Barta bounds for the 1sσ level of ArH¹⁸⁺ at R = 0.1

An electron in ℝ³ has H = −½Δ − 18/r_A − 1/r_B in atomic units, with A and B fixed 0.1 apart. With ξ = (r_A+r_B)/0.1 and η = (r_B−r_A)/0.1, 1sσ is f(ξ)g(η), where f has no node and g has no node. We enclose its energy E without any integral.

Bounds are rounded outwards (lower ones down, upper ones up). Gaps come from the printed bounds.

The atomic ψ = exp(−18r_A) has Hψ/ψ = −162 − 1/r_B, which has no floor. With both cusps, exp(−18r_A − r_B) has Hψ/ψ = −325/2 − 18cos θ, where AB subtends θ at the electron, so −361/2 ≤ E ≤ −289/2.

For E = −200p², 2r_Ar_B(H−E) acts on fg as the sum of
X = −(ξ²−1)∂² − 2ξ∂ + p²(ξ²−1) − 1.9ξ and Y = −(1−η²)∂² + 2η∂ + p²(1−η²) − 1.7η.
X's lowest eigenvalue α and Y's lowest β grow with p and cancel at 1sσ, so α + β ≥ 0 at some p proves E ≥ −200p². By Barta's inequality they lie within the ranges of Xf/f and Yg/g for positive trial functions.

From below, take p = 0.929, t = (ξ−1)/(ξ+1) in [0,1), and f = (ξ+1)^(0.023) e^(−0.929ξ). Then Xf/f has the term (1.858×1.023 − 1.9)ξ ≥ 0.000734, and the rest is −0.0657 − 0.0005t, which runs from −0.0657 at t = 0 to −0.0663 at 1. Adding the ξ term's 0.000734, α ≥ −0.066.
Put g = exp(∫v dη) with v = 0.854 + 0.038η. Then Yg/g = 0.8630 − 1.7η − 0.8630η² − (1−η²)(0.7673 + 0.0649η + 0.0014η²) + 2η(0.854 + 0.038η)
= 0.0957 − 0.0569η − 0.0212η² + 0.0649η³ + 0.0014η⁴,
whose turning and end values are 0.0680 at η = −1, 0.1112 at −0.45, 0.0679 at 0.65 and 0.0840 at 1. So β ≥ 0.067, α + β ≥ 0.001, and E ≥ −200(0.929)² ≥ −172.7. Here and below, coefficients are shown rounded, but each step and value uses the exact ones.

From above, take p = 0.922, and f = (ξ+1)^(0.03) e^(−0.922ξ). Then Xf/f has the term (1.844×1.03 − 1.9)ξ ≤ −0.00068, and the rest is −0.0853 − 0.0009t, which runs from −0.0853 at t = 0 to −0.0862 at 1. Adding the ξ term's −0.00068, α ≤ −0.086.
Put g = exp(∫v dη) with v = 0.87 + 0.02η. Then Yg/g = 0.8501 − 1.7η − 0.8501η² − (1−η²)(0.7769 + 0.0348η + 0.0004η²) + 2η(0.87 + 0.02η)
= 0.0732 + 0.0052η − 0.0336η² + 0.0348η³ + 0.0004η⁴,
whose turning and end values are 0.0000 at η = −1, 0.0734 at 0.09, 0.0717 at 0.55 and 0.0800 at 1. So β ≤ 0.080, α + β ≤ −0.006, and E ≤ −200(0.922)² ≤ −170.0.

At p = 0.929, β's floor 0.067 becomes −1.63 without the coefficient 0.854 and −0.01 without the coefficient 0.038. Without (ξ+1)^(0.023), Xf/f would fall like −0.042ξ and give no bound.

Tuning p and the polynomials in the two exponents, of the listed degrees in t and η, gives these bounds on E. It starts from a fit to the finite-difference results below. The slack is how far the floors lie under α and β at the true p.
degrees | lower | upper | gap/(−E) | slack under α, β | time
0, 0 | −564 | −53 | 298% | 0.0006, 2 | 7 ms
0, 1 | −181 | −170 | 6.4% | 0.0006, 0.08 | 50 ms
1, 2 | −172.4 | −170.9 | 0.88% | 2×10⁻⁵, 0.01 | 0.1 s
1, 3 | −171.49 | −171.24 | 0.15% | 2×10⁻⁵, 0.002 | 70 ms
2, 4 | −171.343 | −171.307 | 0.021% | <10⁻⁶, 0.0002 | 80 ms
3, 6 | −171.32251 | −171.32226 | 0.00015% | <10⁻⁶, 1×10⁻⁶ | 0.1 s

Finite differences, uncertified, give E ≈ −171.322 and α = −β ≈ −0.07550. At degree 2, the best Yg/g touches its floor at −1.00 (weight 0.14) and 0.66 (weight 0.86), the weights being the Lagrange multipliers of the search for the highest floor. As a distribution these have ⟨η⟩ = 0.43 and ⟨η²⟩ = 0.51, against the true 0.49 and 0.44.